Sums of squares for a spin-½ chain with XZX and ZZ terms

Each site n ∈ ℤ has a spin ½, with Pauli matrices Xₙ, Yₙ, Zₙ, and

H = Σₙ [−XₙZₙ₊₁Xₙ₊₂ − ZₙZₙ₊₁].

Bound the ground-state energy per site, e, by writing H as a constant plus squares.

Bounds are rounded outwards (lower ones down, upper ones up). Gaps come from the printed numbers, unless stated otherwise.

Term by term, e ≥ −2. Anticommuting terms do better: (−X₁Z₂X₃ − Z₁Z₂)² = 2, so e ≥ −√2 ≥ −1.415.

A square A†A has a nonnegative mean, and a Pauli string's lies in [−1, 1]. Write ≃ for equality once summed over translates.
A = Z₁Z₂ − Z₂Z₃ + iX₁Y₃ − iY₁X₃ has A†A = 4 − 4Z₁Z₃ − 4X₁Z₂X₃ − 4Y₁Z₂Y₃.
B = 5 − 2Z₂Z₃ − 2Z₃Z₄ − 2X₁Z₂X₃ − 2X₃Z₄X₅ has B†B = 41 − 20Z₂Z₃ − 20Z₃Z₄ + 8Z₂Z₄ − 20X₁Z₂X₃ − 20X₃Z₄X₅ + 8X₁Z₂Z₄X₅ ≃ 41 − 40Z₁Z₂ + 8Z₁Z₃ − 40X₁Z₂X₃ + 8X₁Z₂Z₄X₅.
C = 6 − 2Z₂Z₃ + 7iY₁X₃ − 5Z₁Z₃ + 9X₁Z₂X₃ − 10X₃Z₄X₅ has C†C = 295 − 106Z₁Z₂ − 24Z₂Z₃ − 60Z₁Z₃ + 108X₁Z₂X₃ + 118Y₁Z₂Y₃ − 120X₃Z₄X₅ − 180X₁Z₂Z₄X₅ ≃ 295 − 130Z₁Z₂ − 60Z₁Z₃ − 12X₁Z₂X₃ + 118Y₁Z₂Y₃ − 180X₁Z₂Z₄X₅.
The summand of H is then ≃ 0.029 A†A + 0.0218 B†B + 0.00097 C†C − 1.29595 − 0.0019 Z₁Z₂ − 0.0002 Z₁Z₃ − 0.00036 X₁Z₂X₃ + 0.00154 Y₁Z₂Y₃ + 0.0002 X₁Z₂Z₄X₅, so e ≥ −1.30015, after subtracting the sizes of the leftover strings.

Matrix-product states of bond dimension χ give e ≤ −1.074 (χ = 2), −1.145 (χ = 4), −1.149 (χ = 8) and −1.150 (χ = 16 to 32). From its unrounded means, the best has ⟨A†A⟩ = 0.29, ⟨B†B⟩ = 3.1 and ⟨C†C⟩ = 73. With their weights these contribute 0.008 + 0.068 + 0.071 = 0.147 to its excess of about 0.150 over −1.30015, and the leftover strings the rest. The best product state found has −1.000, which puts the correlation energy at about 0.150. Gaps to −1.150 below are fractions of that.

A semidefinite program finds the best squares built from all strings, of limited length, in a window of sites, with leftover terms of H bounded by their size:

most factors | most sites spanned | window | strings | e ≥ | gap | time
1 | 1 | 4 | 13 | −2 | 567% | 0.02 s
1 | 1 | 12 | 37 | −2 | 567% | 0.02 s
2 | 2 | 4 | 40 | −1.415 | 177% | 0.03 s
2 | 2 | 10 | 112 | −1.312 | 108% | 0.05 s
2 | 3 | 6 | 100 | −1.255 | 70% | 0.05 s
3 | 3 | 4 | 112 | −1.415 | 177% | 0.04 s
3 | 3 | 6 | 208 | −1.223 | 49% | 0.1 s
2 | 3 | 10 | 184 | −1.238 | 59% | 0.1 s
3 | 3 | 8 | 304 | −1.211 | 41% | 0.3 s
3 | 3 | 12 | 496 | −1.195 | 30% | 1 s
3 | 4 | 6 | 397 | −1.216 | 44% | 0.3 s
4 | 4 | 6 | 640 | −1.216 | 44% | 1 s
4 | 4 | 8 | 1024 | −1.208 | 39% | 9 s

So −1.195 ≤ e ≤ −1.150. The lower bound comes from the row (3, 3, 12), by a separate certificate that is not printed. The row (3, 3, 8) falls from −1.211 to −1.213 when the squares may not use Yₙ anywhere, −1.212 without ZₙXₙ₊₁ and −1.212 without XₙZₙ₊₁. Dropping the identity, XₙZₙ₊₁Xₙ₊₂, ZₙZₙ₊₁, Xₙ or ZₙZₙ₊₂ alone widens its unrounded gap by under 2%. Other strings, which it uses no more than these, were not tested.

uncertified mean | best row's optimum | trial state
XₙZₙ₊₁Xₙ₊₂ | 0.590 | 0.441
ZₙZₙ₊₁ | 0.605 | 0.710
ZₙZₙ₊₂ | 0.626 | 0.729
YₙZₙ₊₁Yₙ₊₂ | −0.269 | −0.241
XₙZₙ₊₁Zₙ₊₃Xₙ₊₄ | 0.488 | 0.291